A ±J spin glass on the triangular tube, repeating every 15 sites

The infinite triangular tube has sites (0,0,0), (0,1,0), (0,0,1), repeated with period (1,0,0), with metric R² = x² + y² + yz + z². Spins σ = ±1 have H = −Σ J σσ′, with bonds on the pairs at R² = 1. The couplings have period (5,0,0). A cell's sites are a (0,0,0), b (1,0,0), c (2,0,0), d (3,0,0), e (4,0,0), f (0,1,0), g (1,1,0), h (2,1,0), i (3,1,0), j (4,1,0), k (0,0,1), l (1,0,1), m (2,0,1), n (3,0,1), o (4,0,1). Two letters name a bond, which may cross into the next cell. Unless listed, J = 1.

Sample 1: J = −1 on ab, af, bc, cd, ch, cm, dn, ej, eo, fj, ko.
Sample 2: J = −1 on ab, ae, af, bl, cm, de, dn, fj, fk, gh, gl, hm, jo, mn, no.
Sample 3: J = −1 on ab, ae, ak, bl, ch, ej, eo, gl, hi, in, ko.
Sample 4: J = −1 on ab, ae, bg, cm, dn, ij, in, no.

Bound each sample's ground-state energy per cell, E₀, over all configurations of the infinite lattice.

Per cell, E = −S + 2W, where S is the sum of the strengths |J|, and W is that sum over the broken (positive) terms. A loop with a negative product of J is frustrated: it must break a bond. If such loops are weighted so that those through each term add to at most its strength, their total weight is at most W. Those tried here repeat no letter, and loops must close in the infinite lattice.

Sample 1 has S = 30. Its shortest candidates have 3 terms (afk, din), and the best weights give W ≥ 2. Breaking af, di in every cell would pay for these, but gives ablk no break. Allowing up to 4, 5 terms (6, 18 candidates) gives 3, 4.
The certificate puts weight 1 on ablk, aejf, cdnm, deoji. So E₀ ≥ −30 + 2·4 = −22.
Setting σ = +1 only on c, d, e, and reversing all spins with each step of (5,0,0), breaks ab, af, cd, di, so W = 4 and E₀ = −22. The shortest loops proved 50% of W. A ground state can break terms with spare strength only at zero density, and here these are bc, bg, ch, fg, fk, gh, gl, hi, hm, in, ko, lm, no.

Sample 2 has S = 30. Its shortest candidates have 3 terms (din, ejo), and the best weights give W ≥ 2. Breaking di, ej in every cell would pay for these, but gives aeok no break. Allowing up to 4 terms (10 candidates) gives 4.
The certificate puts weight 1 on aeok, bchg, cdnm, deji. So E₀ ≥ −30 + 2·4 = −22.
Setting σ = +1 only on a, e, k, l, m, o, and reversing all spins with each step of (5,0,0), breaks dn, ej, gh, ko, so W = 4 and E₀ = −22. The shortest loops proved 50% of W. Strength is spare on ab, af, bl, fg, fj, fk, gl, hi, hm, in, jo, kl, lm, no.

Sample 3 has S = 30. Its shortest candidates have 3 terms (afk, chm, din), and the best weights give W ≥ 3. Breaking af, ch, di in every cell would pay for these, but gives ablk no break. Allowing up to 4 terms (13 candidates) gives 6.
The certificate puts weight 1/2 on afk, chm, din, ablk, abgf, bcml, bchg, deon, deji, fjok, ghml, ijon. So E₀ ≥ −30 + 2·6 = −18.
Setting σ = +1 only on i, j, k, l, o, and reversing all spins with each step of (5,0,0), breaks ab, ch, di, fk, lm, no, so W = 6 and E₀ = −18. The shortest loops proved 50% of W. Strength is spare on ae, cd, ej, eo, fg, fj, gl, hi, kl, ko, mn.

Sample 4 has S = 30. Its shortest candidates have 3 terms (bgl, chm), and the best weights give W ≥ 2. Breaking bg, ch in every cell would pay for these, but gives ablk no break. Allowing up to 4, 5 terms (10, 26 candidates) gives 14/3, 5.
The certificate puts weight 1 on aeok, bchg, deji, hinm, ablgf. So E₀ ≥ −30 + 2·5 = −20.
Setting σ = +1 only on a, f, g, k, l, m, n, and reversing all spins with each step of (5,0,0), breaks ae, bl, gh, hm, ij, so W = 5 and E₀ = −20. The shortest loops proved 40% of W. Strength is spare on cd, cm, dn, fj, fk, jo, kl, lm, no.

All this took 0.4 s.